An organic radical with 4 nuclei, in a field

An electron spin 1/2 has H = 100 Sᶻ + Σ A S·I (model values, MHz) with 1 × ³¹P (I = 1/2, A = 40), 1 × ¹H (I = 1/2, A = −3) and 2 × ²H (I = 1, A = −24). Bound the lowest energy E at M = Sᶻ + Σ Iᶻ = −3/2 and 1/2.

Bounds are rounded outwards (lower ones down, upper ones up), and the pieces' minima and the coefficients in Hψ/ψ are rounded down. Gains and percentages come from the printed bounds.

A star of bonds has no sign problem, so by Perron–Frobenius each group's total spin K is maximal in the lowest state, K = (1/2, 1/2, 2). Give each a piece A S·K + βSᶻ − μm, with m = Sᶻ + Kᶻ. These sum to H − μM if Σβ = 100 + 2μ, and then E ≥ μM + the sum of their minima. Their lower Breit–Rabi levels are −A/4 − μm − ½√(A²(K+½)² + 2Aβm + β²), or AK/2 ± β/2 − μm in the stretched states m = ±(K+½). With μ = 0, β = (100, 0, 0) gives E ≥ −63.852 − 0.750 − 24.000 = −88.602 at every M.

Barta's bound is E ≥ min Hψ/ψ for any ψ > 0, with the off-diagonal elements made negative. View a group as 2K qubits with n up, and take ψ = Π zⁿ. To the diagonal energy, flip-flops add −Σ|A|z(2K − n)/2 with the electron up, and −Σ|A|n/(2z) with it down.

M = −3/2. The basis state Sᶻ = −1/2, Kᶻ = (1/2, 1/2, −2) gives E ≤ −(100 + 40×1/2 − 3×1/2 + 24×2)/2 = −83.25. With μ = 1.15 the minima are:
  A = 40, β = 90, at m = 0: −10 − ½√(40² + 90²) ≥ −59.245
  A = −3, β = 6, at m = 0: 0.75 − ½√(3² + 6²) ≥ −2.605
  A = −24, β = 6.3, at m = −5/2 (stretched): −24 − 3.15 + 2.875 ≥ −24.275
So E ≥ −59.245 − 2.605 − 24.275 − 1.725 = −87.85. With z = (4.7, 4.3, 1.1), Hψ/ψ is at least:
  electron up, Σn = 1: −88.5 + 114n₁ + 4.95n₂ + 1.2n₃, least at (0, 0, 1): −87.3
  electron down, Σn = 2: −64.75 − 24.256n₁ + 1.151n₂ + 1.09n₃, least at (1, 0, 1): −87.916
So E ≥ −87.916 by Barta. Diagonalizing 7 states certifies [−86.2772, −86.2771], with ⟨Kᶻ⟩ ≈ (0.47, 0.50, −1.99).

M = 1/2. The basis state Sᶻ = −1/2, Kᶻ = (1/2, 1/2, 0) gives E ≤ −(100 + 40×1/2 − 3×1/2)/2 = −59.25. With μ = 8.6 the minima are:
  A = 40, β = 46.2, at m = 0: −10 − ½√(40² + 46.2²) ≥ −40.556
  A = −3, β = 10, at m = 0: 0.75 − ½√(3² + 10²) ≥ −4.471
  A = −24, β = 61, at m = 1/2: 6 − 4.3 − ½√(60² − 1464 + 61²) ≥ −36.566
So E ≥ −40.556 − 4.471 − 36.566 + 4.3 = −77.293. With z = (2.6, 14, 2.6), Hψ/ψ is at least:
  electron up, Σn = 3: −133.05 + 72n₁ + 19.5n₂ + 19.2n₃, least at (0, 0, 3): −75.45
  electron down, Σn = 4: −64.75 − 27.693n₁ + 1.392n₂ + 7.384n₃, least at (1, 1, 2): −76.283
So E ≥ −76.283 by Barta. Diagonalizing 8 states certifies [−69.9037, −69.9036], with ⟨Kᶻ⟩ ≈ (0.43, 0.50, −0.02).

Each bound's distance from the upper end of E's enclosure, relative to that end's gain below the basis state. The last two bounds optimize a log ψ that is quadratic in the n's:
M | gain | pieces | Barta | quadratic, lower | quadratic, upper
−3/2 | 3.0271 | 52% | 54% | −86.2772 (<0.01%) | −86.2771 (<0.01%)
1/2 | 10.6536 | 69% | 60% | −69.948 (0.42%) | −69.9034 (<0.01%)